Is there a complete gap above band 2 of a rectangular lattice with plane group p2mg?

An atom in the infinite continuum has H = −∇² + V with

V = 0.5 cos y − 0.3 sin x sin 2y.

The coordinates are the phases bᵢ·r of the cell's reciprocal basis, so ∇² = ∂x² + 0.5∂y², with energies in units of ħ²b₁²/2m. Reciprocal vectors G = (h, j) have integer entries, and |G|² = h² + 0.5j². Bound Δ = min E₃(k) − max E₂(k), over the whole Brillouin zone of the primitive cell.

Bounds are rounded outwards (lower ones down, upper ones up), and squared distances are rounded up. Percentages and bounds on Δ come from the printed numbers, unless marked “before rounding” or “by slope”.

Term by term V ≥ −(0.5×1 + 0.3×1) = −0.8, and subdividing the cell proves V ≥ v = −0.694. Treated as separate oscillators (uncertified), the wells give Δ ≈ 0.37.

well at (in units of π) | per primitive cell | V | curvatures κ | quanta √(2κ) | lowest level
(1/2, 1.18) | 2 | −0.694 | 0.269, 0.751 | 0.733, 1.23 | 0.288
(1/2, 0.39) | 2 | −0.022 | 0.185, 0.288 | 0.608, 0.759 | 0.662

Symmetry and time reversal leave 1/4 of the zone, a quadrilateral with corners Γ = (0, 0), Y = (0, 1/2), X = (1/2, 0) and S = (1/2, 1/2), where |k|² ≤ 3/8. Plane waves up to a cutoff give upper bounds. On the rest H(k) ≥ d(G) = (|G| − |k|max)² − 0.694. If every d exceeds 0.9, subtracting Σ V|G⟩⟨G|V/(d − 0.9) over them (Schur) gives a lower matrix, whose levels below 0.9 are lower bounds at every k. Where a coarse search puts the edges, the two matrices give:

G² up to | waves | least d | E₂ at (1/10, 0) | E₃ at (3/10, 1/2)
2 | 11 | (√3 − 0.612)² − 0.694 ≈ 0.6 | ≤ 0.4460, no lower bound | ≤ 0.3985, no lower bound
5.5 | 27 | (√6 − 0.612)² − 0.694 ≈ 2.7 | [0.44174, 0.44231] | [0.39340, 0.39415]
11 | 51 | (√12 − 0.612)² − 0.694 ≈ 7.4 | [0.4420811, 0.4420832] | [0.3937827, 0.3937856]

With 51 waves, the symmetry points and corners show that Δ ≤ 0.5408 − 0.4375 = 0.1033:

k | levels for V = 0 | lower bands, roughly | E₂ | E₃
Γ | 0, 1/2 (×2) | −0.198 | [0.4375, 0.4376] | [0.6345, 0.6346]
Y | 1/8 (×2), 9/8 (×6) | −0.182 | [0.2854, 0.2855] | [0.7952, 0.7953]
X | 1/4 (×2), 3/4 (×4) | 0.050 | [0.0501, 0.0502] | [0.6913, 0.6914]
S | 3/8 (×4) | 0.065 | [0.0649, 0.0650] | [0.5406, 0.5408]

In between, use that H(k) − |k|² is affine in k. Cut the domain into six cells and freeze the two lowest states of each centre. Their top Ritz value is at least E₂ and convex in k, so the corners prove E₂ ≤ 0.5022:

corners | top Ritz value there
Γ, Y, (1/4, 1/4) | 0.5022, 0.3039, 0.3994
Γ, (1/4, 0), (1/8, 1/8) | 0.4627, 0.4651, 0.4275
(1/8, 1/8), (1/4, 0), (1/4, 1/4) | 0.4692, 0.3894, 0.3579
(1/4, 0), X, (1/4, 1/4) | 0.3566, 0.0603, 0.3718
(1/4, 1/4), Y, S | 0.3682, 0.4523, 0.3317
(1/4, 1/4), X, S | 0.3634, 0.0841, 0.1070

For E₃, cut the domain afresh, and in each cell add to the lower matrix a large multiple of the projector on the centre's two lowest states. That has rank two, so the least eigenvalue μ is still at most E₃. For any point c, μ − |k − c|² is concave in k, so its least value at the corners bounds the whole cell. With rounded entries this gives E₃ ≥ 0.3684:

corners | μ there | c | squared distance to c | least difference
Γ, Y, (1/4, 1/4) | 0.5714, 0.7935, 0.3813 | (1/4, 1/4) | 0.0938, 0.0938, 0 | 0.3813
Γ, X, S | 0.4610, 0.6712, 0.4732 | (0.24, 0.24) | 0.0864, 0.0964, 0.1014 | 0.3718
(1/4, 1/4), Y, (1/4, 1/2) | 0.3853, 0.7923, 0.3902 | (0.25, 0.36) | 0.0061, 0.0723, 0.0098 | 0.3792
(1/4, 1/4), (1/4, 1/2), (3/8, 3/8) | 0.4244, 0.3730, 0.4354 | (1/4, 1/2) | 0.0313, 0, 0.0235 | 0.3730
(3/8, 3/8), (1/4, 1/2), (3/8, 1/2) | 0.4438, 0.3684, 0.4324 | (1/4, 1/2) | 0.0235, 0, 0.0157 | 0.3684
(3/8, 3/8), (3/8, 1/2), S | 0.4454, 0.4335, 0.5377 | (3/8, 1/2) | 0.0079, 0, 0.0157 | 0.4335

Conversely, E₂ ≥ 0.442779 at about (0.122, 0) and E₃ ≤ 0.390550 at (9/32, 1/2), both found by the bisection below, so Δ ≤ −0.052229. The slack is the distance to that, as a share of its size. Now bisect the worst cell repeatedly, each half keeping its parent's bound if that is better. Here the corner values and distances aren't rounded. For comparison, the last column uses only that √(E + 0.694) has slope at most 1 in k, with at least as many cells.

cells | max E₂ ≤ | min E₃ ≥ | Δ ≥ | slack | time | Δ ≥, by slope
2 + 2 | 0.7869 | 0.1035 | −0.6834 | 1208% | 9 ms | −1.3223
6 + 6 | 0.5022 | 0.3684 | −0.1338 | 156% | 37 ms | −0.7557
24 + 24 | 0.4490 | 0.3877 | −0.0613 | 17% | 0.2 s | −0.3054
100 + 100 | 0.442783 | 0.390538 | −0.052245 | 0.031% | 0.8 s | −0.1332

So −0.052245 ≤ Δ ≤ −0.052229, and the bands overlap. Before rounding, the cutoff's uncertainty in the two levels behind the upper bound makes up 52% of this interval. Discarding the cells whose bounds rule them out puts the maximum within 0.004 of (0.122, 0) and the minimum within 0.0072 of (9/32, 1/2), up to symmetry, so the overlap is indirect. The symmetry points and corners alone overestimate Δ by at least 0.5406 − 0.4376 + 0.05222 = 0.15522.

The same proof at other depths gives:

V scaled by | max E₂ | min E₃ | Δ
0.5 | [0.5248, 0.5249] | [0.3809, 0.3810] | [−0.1440, −0.1438]
1 | [0.442779, 0.442783] | [0.390538, 0.390550] | [−0.052245, −0.052229]
1.5 | [0.3386, 0.3387] | [0.3843, 0.3844] | [0.0456, 0.0458]
2 | [0.1789, 0.1791] | [0.3438, 0.3440] | [0.1647, 0.1651]

The gap opens between 1 and 1.5 times this depth.